Effective mass along ∇x from the ground state's density, in a body-centred tetragonal lattice with space group I4

In the infinite continuum, H = −∇² + (∇²√ρ)/√ρ has ground state √ρ, where

ρ = 1 − 0.25 C₁ + 0.35 C₂
C₁ = cos x cos z + cos y cos z
C₂ = cos(2x − y) sin z + cos(x + 2y) sin z

The coordinates are the phases of the reciprocal basis vectors, in which ∇² = ∂x² + ∂y² + 1.5∂z². For small k along ∇x the lowest band is φ|k|². Bound φ = m/m*, which is also a mean-field condensate's superfluid fraction at this density.

Bounds and percentage ranges are rounded outwards (lower limits down, upper ones up). Percentages come from the printed numbers.

For periodic u, the state √ρ exp(iκ(x + u)) has energy κ²J, where J = ⟨ρ|∇(x + u)|²⟩ is a mean over the cell. The best u is exact to order κ², so φ = min J. Subdividing the cell proves 0.13 ≤ ρ ≤ 1.87, so φ ≥ 0.13. By Cauchy–Schwarz, any conserved current also gives a lower bound. A uniform one gives φ ≥ 1/⟨1/ρ⟩ ≥ 0.88, and straight streamlines (Leggett) the mean of each line's harmonic mean, φ ≥ 0.90. At fixed x, ρ averages to 1, so no u(x) improves on φ ≤ 1.

Any u has a residual r = ∇·ρ∇(x + u), and correcting it would lower J by exactly ⟨r (−∇·ρ∇)⁻¹ r⟩. Replacing ρ there by its extremes puts the minimum between J − R/0.13 and J − R/1.87, where R = ⟨r (−∇²)⁻¹ r⟩. These 25 waves are needed, with −∇²f = tf:

wave | t | mean square
f₁ = sin x cos z | 2.5 | 1/4
f₂ = sin(2x − y) sin z | 6.5 | 1/4
f₃ = sin(x + 2y) sin z | 6.5 | 1/4
f₄ = sin(x + y) | 2 | 1/2
f₅ = sin(x − y) | 2 | 1/2
f₆ = sin 2x | 4 | 1/2
f₇ = sin(x + y) sin 2z | 8 | 1/4
f₈ = sin(x + y) cos 2z | 8 | 1/4
f₉ = sin(x − y) sin 2z | 8 | 1/4
f₁₀ = sin(x − y) cos 2z | 8 | 1/4
f₁₁ = sin(3x + y) | 10 | 1/2
f₁₂ = sin 2x sin 2z | 10 | 1/4
f₁₃ = sin 2x cos 2z | 10 | 1/4
f₁₄ = sin(x − 3y) | 10 | 1/2
f₁₅ = sin 2y sin 2z | 10 | 1/4
f₁₆ = sin(2x + 2y) sin 2z | 14 | 1/4
f₁₇ = sin(2x − 2y) sin 2z | 14 | 1/4
f₁₈ = sin(3x + y) cos 2z | 16 | 1/4
f₁₉ = sin(3x − y) sin 2z | 16 | 1/4
f₂₀ = sin(x + 3y) sin 2z | 16 | 1/4
f₂₁ = sin(x − 3y) cos 2z | 16 | 1/4
f₂₂ = sin(4x − 2y) | 20 | 1/2
f₂₃ = sin(2x + 4y) | 20 | 1/2
f₂₄ = sin(4x − 2y) cos 2z | 26 | 1/4
f₂₅ = sin(2x + 4y) cos 2z | 26 | 1/4

∇x·∇C₁ = −f₁ and ∇x·∇C₂ = −2 f₂ − f₃. So u = 0 has r = 0.25 f₁ − 0.7 f₂ − 0.35 f₃ and R = 0.25²×(1/4)/2.5 + 0.7²×(1/4)/6.5 + 0.35²×(1/4)/6.5 ≈ 0.02981, giving 0.770 ≤ φ ≤ 0.985, which gains nothing from below. Next vary u in f₁, f₂ and f₃.

−∇·(C₁∇f₁) = (1/4) f₄ + (1/4) f₅ + (1/2) f₆ + f₈ + f₁₀ + (5/4) f₁₃
−∇·(C₂∇f₁) = −(1/2) f₉ − (3/4) f₁₅ + (5/4) f₁₆ + (3/2) f₁₉
−∇·(C₁∇f₂) = (3/2) f₉ + (7/4) f₁₂ + (9/4) f₁₇ + (5/2) f₁₉
−∇·(C₂∇f₂) = (5/4) f₁₁ + (5/4) f₁₄ − 2 f₁₈ − 2 f₂₁ + (5/2) f₂₂ − (13/4) f₂₄
−∇·(C₁∇f₃) = (3/2) f₇ + (7/4) f₁₅ + (9/4) f₁₆ + (5/2) f₂₀
−∇·(C₂∇f₃) = (5/4) f₁₁ − (5/4) f₁₄ − 2 f₁₈ + 2 f₂₁ + (5/2) f₂₃ − (13/4) f₂₅

With coefficients c₁, c₂ and c₃, J = 1 − 0.125 c₁ + 0.35 c₂ + 0.175 c₃ + 0.625 c₁² + 1.625 c₂² + 1.625 c₃². Near its minimum, u = 0.1 f₁ − 0.11 f₂ − 0.05 f₃ has J ≈ 0.9702 and
r = 0.015 f₂ − 0.025 f₃ + 0.00625 f₄ + 0.00625 f₅ + 0.0125 f₆ − 0.01875 f₇ + 0.025 f₈ − 0.02375 f₉ + 0.025 f₁₀ + 0.07 f₁₁ − 0.048125 f₁₂ + 0.03125 f₁₃ + 0.02625 f₁₄ + 0.004375 f₁₅ − 0.071875 f₁₆ − 0.061875 f₁₇ − 0.112 f₁₈ − 0.12125 f₁₉ − 0.03125 f₂₀ − 0.042 f₂₁ + 0.09625 f₂₂ + 0.04375 f₂₃ − 0.125125 f₂₄ − 0.056875 f₂₅.
Then R ≈ 0.00159 (its largest parts being 15% from f₁₁, 15% from f₂₂ and 14% from f₁₉), so 0.957 ≤ φ ≤ 0.970. The best u has the symmetry of ∇x·∇ρ, and all such waves up to a cutoff give:

symmetrized waves in u | J ≤ | φ ≥ | φ ≤ | width/(1 − φ) | time
16 with t ≤ 6.5 | 0.971 | 0.958 | 0.970 | 38% | 1 ms
38 with t ≤ 14 | 0.9696 | 0.9619 | 0.9691 | 23% | 1 ms
86 with t ≤ 22 | 0.9688 | 0.9664 | 0.9686 | 6.9% | 6 ms
206 with t ≤ 38.5 | 0.96838 | 0.96809 | 0.96836 | 0.85% | 14 ms
388 with t ≤ 58 | 0.968330 | 0.968279 | 0.968326 | 0.15% | 24 ms

So 1.032710 ≤ m*/m ≤ 1.032761. Second order in ρ − 1 gives 1 − 0.02981, which is provably too high, by 5.8% to 6.1% of 1 − φ. Along ∇z, φ lies in [0.9647, 0.9648], so that direction is heavier.

Changing the modulation gives:

ρ | second order | certified φ
1 − 0.125 C₁ + 0.175 C₂ | 0.9925 | [0.9924, 0.9925]
1 + 0.35 C₂ | 0.9764 | [0.9753, 0.9754]
1 − 0.25 C₁ | 0.9938 | [0.9936, 0.9937]